When does the finite-range well 2/r − 1 first bind in four dimensions, ℓ = 0? Pointwise and averaged bounds

Take H = −∇² − g v(r) (ħ = 1, mass ½) in the continuum in four dimensions, with v(r) = 2/r − 1 for r < 1 and v = 0 beyond. Bound states with ℓ = 0 appear at g = g₁, g₂, …. Write the radial function at zero energy as f, and bound g₁ by iterating from f₀ = 1. Compare the start 1 − r²/2, and the case of ℓ = 1.

Bounds are rounded outwards (lower ones down, upper ones up), and Temple's parameter ρ is rounded down. Errors and gaps come from the printed numbers.

Let h = Gf be the bounded solution of −h″ − 3h′/r = v f on r ≤ 1 with h′(1) = −2h(1), which joins on to the radial function 1/r² outside. G has a positive kernel and eigenvalues 1/gⱼ, so g₁ lies between the extremes of f/Gf for any positive f (Collatz–Wielandt). Put fₙ₊₁ = Gfₙ.

v f₀ = 2/r − 1
f₁ = 3/4 − 2r/3 + r²/8
f₀/f₁ has its minimum 1/(3/4) = 4/3 ≈ 1.3333 at r = 0, and has its maximum 1/(5/24) = 24/5 = 4.8 at r = 1. Indeed f₀ − (4/3)f₁ = r(16 − 3r)/18 ≥ 0.
v f₁ = 3/(2r) − 25/12 + 11r/12 − r²/8
f₂ = 211/576 − r/2 + 25r²/96 − 11r³/180 + r⁴/192
f₁/f₂ has its minimum (3/4)/(211/576) = 432/211 ≈ 2.0474 at r = 0, and has its maximum (5/24)/(17/240) = 50/17 ≈ 2.9412 at r = 1.
v f₂ = 211/(288r) − 787/576 + 49r/48 − 551r²/1440 + 103r³/1440 − r⁴/192
f₃ = 8857/57600 − 211r/864 + 787r²/4608 − 49r³/720 + 551r⁴/34560 − 103r⁵/50400 + r⁶/9216
f₂/f₃ has its minimum (211/576)/(8857/57600) = 21100/8857 ≈ 2.3823 at r = 0, and has its maximum (17/240)/(25447/967680) = 68544/25447 ≈ 2.6936 at r = 1. Then f₄ is found in the same way, but not written out.

G is symmetric, so aᵢ₊ⱼ = ∫₀¹ r³ v fᵢ fⱼ dr depends only on i + j, and each aₖ/aₖ₊₁ is a Rayleigh quotient above g₁.
a₀ = 2/3 − 1/4 = 5/12 ≈ 0.4166667
a₁ = 1/2 − 25/48 + 11/60 − 1/48 = 17/120 ≈ 0.1416667, a₀/a₁ = 50/17 ≈ 2.941176
a₂ = 211/864 − 787/2304 + 49/240 − 551/8640 + 103/10080 − 1/1536 = 25447/483840 ≈ 0.05259383, a₁/a₂ = 68544/25447 ≈ 2.693598
a₃ = 58019/2903040 ≈ 0.01998560, a₂/a₃ = 152682/58019 ≈ 2.631586
a₄ ≈ 0.007647727, a₃/a₄ ≈ 2.613273

Temple's inequality needs a number ρ ≤ g₂. Here Tr G = ∫₀¹ r v dr/2 = 3/4 = 0.75, so g₁ ≤ a₁/a₂ ≤ 2.694 gives g₂ ≥ 1/(3/4 − 1/2.694) ≥ 2.63. Likewise Tr G² = 49/288 ≈ 0.17014 gives g₂ ≥ 5.55. With ρ = 5.55, g₁ ≥ (ρaₖ₊₁ − aₖ)/(ρaₖ₊₂ − aₖ₊₁) if the numerator is positive, and k = 0 gives about 0.369583/0.150229. The row for fₙ gives the extremes of fₙ₋₁/fₙ, and then Temple's lower and Rayleigh's upper bound from the unrounded moments up to a₂ₙ, each pair with its relative gap.

iterate | least ratio | greatest | gap/g₁ | Temple | Rayleigh | gap/g₁
f₁ | 1.33 | 4.80 | 133% | 2.46 | 2.694 | 9.0%
f₂ | 2.04 | 2.95 | 35% | 2.5969 | 2.6133 | 0.63%
f₃ | 2.38 | 2.694 | 12% | 2.60399 | 2.60565 | 0.064%
f₄ | 2.522 | 2.632 | 4.2% | 2.604659 | 2.604838 | 0.0069%

A validated node count gives 2.6047378 < g₁ < 2.6047379, and g₂ ≈ 7.859. Measured from the middle of that interval, the last step divided the least ratio's error by 2.7 and Rayleigh's by 9.1. Knowing g₂ ≥ 7.85 would raise Temple's bound at f₂ to 2.60413, and cut its error from 0.30% to 0.023%.

Starting instead from f₀ = 1 − r²/2:
v f₀ = 2/r − 1 − r + r²/2
f₁ = 31/48 − 2r/3 + r²/8 + r³/15 − r⁴/48
f₀/f₁ has its minimum 1/(31/48) = 48/31 ≈ 1.5484 at r = 0, and has its maximum (1/2)/(3/20) = 10/3 ≈ 3.3333 at r = 1. Indeed f₀ − (48/31)f₁ = r(320 − 215r − 32r² + 10r³)/310 ≥ 0.
v f₁ = 31/(24r) − 95/48 + 11r/12 + r²/120 − 13r³/120 + r⁴/48
f₂ = 4259/14400 − 31r/72 + 95r²/384 − 11r³/180 − r⁴/2880 + 13r⁵/4200 − r⁶/2304
f₁/f₂ has its minimum (31/48)/(4259/14400) = 9300/4259 ≈ 2.1836 at r = 0, and has its maximum (3/20)/(4339/80640) = 12096/4339 ≈ 2.7877 at r = 1.
a₀ = 2/3 − 1/4 − 2/5 + 1/6 + 1/14 − 1/32 = 751/3360 ≈ 0.2235119
a₁ = 31/72 − 95/192 + 13/240 + 479/2880 − 17/210 + 1/480 + 13/2160 − 1/960 = 4981/60480 ≈ 0.08235780, a₀/a₁ = 13518/4981 ≈ 2.713913
a₂ ≈ 0.03121188, a₁/a₂ = 65749200/24917569 ≈ 2.638668
So a₁/a₂ gives g₁ ≤ 2.639, an error of 1.3% instead of 3.4%, and f₁/f₂ lies between 2.18 and 2.79, a gap of 23% instead of 35%.

For ℓ = 1, the radial function is r f, −h″ − 5h′/r = v f with h′(1) = −4h(1), and aᵢ₊ⱼ = ∫₀¹ r⁵ v fᵢ fⱼ dr. From f₀ = 1:
v f₀ = 2/r − 1
f₁ = 3/8 − 2r/5 + r²/12
f₀/f₁ has its minimum 1/(3/8) = 8/3 ≈ 2.6667 at r = 0, and has its maximum 1/(7/120) = 120/7 ≈ 17.143 at r = 1. Indeed f₀ − (8/3)f₁ = 2r(24 − 5r)/45 ≥ 0.
v f₁ = 3/(4r) − 47/40 + 17r/30 − r²/12
f₂ = 119/1440 − 3r/20 + 47r²/480 − 17r³/630 + r⁴/384
f₁/f₂ has its minimum (3/8)/(119/1440) = 540/119 ≈ 4.5378 at r = 0, and has its maximum (7/120)/(83/13440) = 784/83 ≈ 9.4458 at r = 1.
a₀ = 2/5 − 1/6 = 7/30 ≈ 0.2333333
a₁ = 3/20 − 47/240 + 17/210 − 1/96 = 83/3360 ≈ 0.02470238, a₀/a₁ = 784/83 ≈ 9.445783
a₂ = 119/3600 − 551/8640 + 83/1680 − 1531/80640 + 649/181440 − 1/3840 = 1369/453600 ≈ 0.003018078, a₁/a₂ = 11205/1369 ≈ 8.184806
a₃ = 619723/1596672000 ≈ 0.0003881342, a₂/a₃ = 4818880/619723 ≈ 7.775861
a₄ ≈ 0.00005097595, a₃/a₄ ≈ 7.614065
Tr G³ = 487/179200 ≈ 0.0027176 and g₁ ≤ a₁/a₂ ≤ 8.185 allow ρ = 10.3. Temple's quotient at f₂ is about 0.000979705/0.000136918, so the moments give 7.15 ≤ g₁ ≤ 7.62, while f₁/f₂ lies between 4.53 and 9.45. These gaps are 6.3% and 66% of the node count's g₁ ≈ 7.485.